Cluster expansion of a lattice gas on the lattice of corner-sharing octahedra: how to share the energy among clusters

The infinite lattice of corner-sharing octahedra consists of the integer points (x, y, z) with exactly one odd coordinate, with metric R² = x² + y² + z². Each site has an occupation n = 0 or 1, and H = Σ V nᵢnⱼ + Σ W nᵢnⱼnₖ + Σ Y nᵢnⱼnₖnₗ − Σ μ nᵢ, counting each pair once, with couplings labelled by symmetry class. W acts on every image of the equilateral triangle (1,0,0), (0,1,0), (0,0,1) (8/3 per site). Y acts on every image of the tetrahedron (−1,0,0), (1,0,0), (0,1,0), (0,0,1) (4 per site).

class | R² | example | pairs per site
1 | 2 | (1,0,0) to (0,1,0) | 4

Bound the ground-state energy per site, E₀, for (V₁, W, Y, μ) = (5, 1, −1, 7), (4, 1, 1, 29) and (12, −1, −3, 53).

With spatial averages θ = ⟨n⟩, P = ⟨nᵢnⱼ⟩, T = ⟨nᵢnⱼnₖ⟩ and U = ⟨nᵢnⱼnₖnₗ⟩, the energy per site is E = 4V₁P₁ + (8/3)WT + 4YU − μθ. If a cluster's energy ε averages to E over its symmetry images, then E₀ ≥ min ε. Equal shares divide each coefficient by the number of such terms in the cluster. Optimized shares, from a linear program, move weight between terms that are congruent under the lattice's symmetries. Consistent marginals also allow differences of congruent products that are not in H, which average to zero too. Every bound is checked exactly on all states. The clusters need not be nested, and a site's letter also stands for its value.

sites | cluster | terms in θ, P₁, T, U | states up to symmetry
6 | a (0,0,−1), b (0,−1,0), c (−1,0,0), d (1,0,0), e (0,1,0), f (0,0,1) | 6, 12, 8, 12 | 10
9 | a (0,0,−1), b (2,0,−1), c (0,−1,0), d (2,−1,0), e (1,0,0), f (0,1,0), g (2,1,0), k (0,0,1), l (2,0,1) | 9, 16, 8, 8 | 68
11 | a (0,0,−1), b (2,0,−1), c (0,−1,0), d (2,−1,0), e (−1,0,0), f (1,0,0), g (3,0,0), k (0,1,0), l (2,1,0), m (0,0,1), o (2,0,1) | 11, 24, 16, 24 | 246
13 | a (0,0,−1), b (2,0,−1), c (1,−2,0), d (0,−1,0), e (2,−1,0), f (−1,0,0), g (1,0,0), k (3,0,0), l (0,1,0), m (2,1,0), o (1,2,0), p (0,0,1), r (2,0,1) | 13, 28, 16, 24 | 1536

The 6-site cluster can be checked by hand. The table below lists its states up to symmetry, with their sums of the terms in θ, P₁, T, U, and their energies.
For (5, 1, −1, 7), equal shares for (θ, P₁, T, U) are (−7/6, 5/3, 1/3, −1/3), which gives ε₁ ≥ −7/3.
For (4, 1, 1, 29), equal shares are (−29/6, 4/3, 1/3, 1/3), which gives ε₂ ≥ −14.
For (12, −1, −3, 53), equal shares are (−53/6, 4, −1/3, −1), which gives ε₃ ≥ −59/3.

abcdef | sums of its terms | 6ε₁ | 6ε₂ | 6ε₃
000000 | 0, 0, 0, 0 | 0 | 0 | 0
000001 | 1, 0, 0, 0 | −7 | −29 | −53
000011 | 2, 1, 0, 0 | −4 | −50 | −82
000111 | 3, 3, 1, 0 | 11 | −61 | −89
001100 | 2, 0, 0, 0 | −14 | −58 | −106
001101 | 3, 2, 0, 0 | −1 | −71 | −111
001111 | 4, 5, 2, 1 | 24 | −70 | −102
011110 | 4, 4, 0, 0 | 12 | −84 | −116
011111 | 5, 8, 4, 4 | 45 | −65 | −105
111111 | 6, 12, 8, 12 | 70 | −38 | −118

For (5, 1, −1, 7), take particles only where z ≡ 1 mod 2 (3-site cell, space group P4/mmm). Its moments (θ, P₁, T, U) are (1/3, 0, 0, 0), so E₀ ≤ −7/3. The table gives a lowest state of each cluster under equal shares, and its lower bounds. Gaps, in brackets, are relative to the ordering energy (a uniformly random configuration’s energy minus this one’s), 19/12 + 7/3 = 47/12. Consistent marginals gain nothing over optimized shares on these clusters. An entry “same” repeats the bound to its left.

sites | lowest state | equal | optimized
6 | 001100 | −7/3 | same
9 | 001101100 | −28/9 (20%) | −7/3
11 | 00110001100 | −28/11 (5.4%) | −7/3
13 | 1110000000111 | −42/13 (23%) | −7/3

So E₀ = −7/3. On 9 sites equal shares pick 001101100, which, averaged over the cluster's symmetries, gives ⟨e⟩ = 0 but ⟨a⟩ = 1/2, although these are congruent.

For (4, 1, 1, 29), take vacancies only where z ≡ 1 mod 2 (3-site cell, space group P4/mmm). Its moments are (2/3, 1/3, 0, 0), so E₀ ≤ −14. Gaps, in brackets, are relative to the ordering energy, −119/12 + 14 = 49/12. Consistent marginals gain nothing over optimized shares on these clusters.

sites | lowest state | equal | optimized
6 | 011110 | −14 | same
9 | 111101111 | −160/9 (93%) | −14
11 | 11110001111 | −520/33 (43%) | −14
13 | 1110010100111 | −1416/91 (38%) | −14

So E₀ = −14. On 9 sites equal shares pick 111101111, which gives ⟨ae⟩ = 0 but ⟨ac⟩ = 1.

For (12, −1, −3, 53), take the full lattice. Its moments are (1, 1, 1, 1), so E₀ ≤ −59/3. Gaps, in brackets, are relative to the ordering energy, −187/12 + 59/3 = 49/12. Consistent marginals gain nothing over optimized shares on these clusters.

sites | lowest state | equal | optimized
6 | 111111 | −59/3 | same
9 | 001101100 | −212/9 (95%) | −59/3
11 | 11110001111 | −248/11 (71%) | −59/3
13 | 1110010100111 | −2344/91 (149%) | −59/3

So E₀ = −59/3.

The linear programs for the two largest clusters took 0.1 s on 11 sites and 1 s on 13 sites.